Inner projections for two charged anyons with statistics parameter 1/4 in a trap

Two anyons in a plane gain the phase exp(iπα), α = 1/4, on exchange, and their wavefunction vanishes at contact. They have H = ½(p₁² + p₂² + r₁² + r₂²) + V in oscillator units, with V = 0.3/r at distance r. E is the lowest level with relative angular momentum α and an unexcited centre of mass.

Bounds are rounded outwards (lower ones down, upper ones up). Gaps come from the printed numbers.

Write the state as f(r) times the free r^(1/4) exp(−r²/4). On f, H = 9/4 + K + V, and means ⟨…⟩ have the weight r^(3/2) exp(−r²/2). Here Krᵏ = k rᵏ − k(k + 1/2) rᵏ⁻², so Kr = −(3/2)/r + r and Kr² = −5 + 2r². Its levels are 0, 2, 4, … ⟨Krᵏ⟩ = 0 and ⟨r⟩ = μ = √2 Γ(7/4)/Γ(5/4) ≈ 1.433966 give ⟨r⁻¹⟩ = (2/3)μ, ⟨r²⟩ = 5/2, ⟨r³⟩ = (7/2)μ, ⟨r⁴⟩ = 45/4 and ⟨r⁵⟩ = (77/4)μ.

Schwarz's inequality gives V ≥ |g⟩⟨g|/⟨g²/V⟩ for any g. Choosing g = (K − ε)f makes this weaker repulsion solvable: it lifts as many of K's levels above ε as the quadratic form G = ⟨fg⟩ + ⟨g²/V⟩ has negative directions. Try f = 1 + (1/5)r, with Kf = −(3/10)/r + (1/5)r and 1/V = r/0.3:
⟨f²⟩ = ⟨1 + (2/5)r + (1/25)r²⟩ = 1 + (2/5)μ + 1/10 = 11/10 + (2/5)μ
⟨f Kf⟩ = ⟨−(3/10)/r − 3/50 + (1/5)r + (1/25)r²⟩ = −(1/5)μ − 3/50 + (1/5)μ + 1/10 = 1/25
⟨rf²⟩ = ⟨r + (2/5)r² + (1/25)r³⟩ = μ + 1 + (7/50)μ = 1 + (57/50)μ
⟨rf Kf⟩ = ⟨−3/10 − (3/50)r + (1/5)r² + (1/25)r³⟩ = −3/10 − (3/50)μ + 1/2 + (7/50)μ = 1/5 + (2/25)μ
⟨r(Kf)²⟩ = ⟨(9/100)/r − (3/25)r + (1/25)r³⟩ = (3/50)μ − (3/25)μ + (7/50)μ = (2/25)μ.
So G ≈ 0.42239 − 3.7717ε + 8.7824ε², which is never negative and proves nothing. This f has the exact cusp, so (K + V)f = 3/50 + (1/5)r, with mean 0.27725 and variance 0.00560. Temple's bound with the free level 2 is 0.273.

At ε = 0.274, one level must be lifted:
f = 1 + 0.17r − 0.014r²
g = −0.255/r − 0.204 + 0.12342r − 0.024164r²
⟨fg⟩ ≈ ⟨−0.255/r − 0.24735 + 0.09231r − 0.0003266r² − 0.00583576r³ + 0.000338296r⁴⟩ ≈ −0.385055
⟨g²/V⟩ ≈ ⟨0.21675/r + 0.3468 − 0.071094r − 0.1267724r² + 0.08363803r³ − 0.01988214r⁴ + 0.00194633r⁵⟩ ≈ 0.384952.
G ≈ −0.000103 < 0, so E − 9/4 ≥ 0.274. Bazley's projection on 1, 2, 4, 8 and 16 of K's eigenfunctions gives 0.209, 0.236, 0.252, 0.262 and 0.2672.

Building f from the first n of 1, r, r², …, with Rayleigh–Ritz in the same, encloses E − 9/4. Gaps are relative to V's shift of this level, about 0.275.
n | lower | upper | gap | time
2 | 0.2694 | 0.2749 | 2.0% | 7 ms
3 | 0.27410 | 0.27458 | 0.17% | 8 ms
4 | 0.274514 | 0.274561 | 0.017% | 10 ms
6 | 0.27455873 | 0.27455922 | 0.00018% | 20 ms
8 | 0.2745592064 | 0.2745592121 | 2.1×10⁻⁶% | 30 ms
So 2.5245592064 ≤ E ≤ 2.5245592121.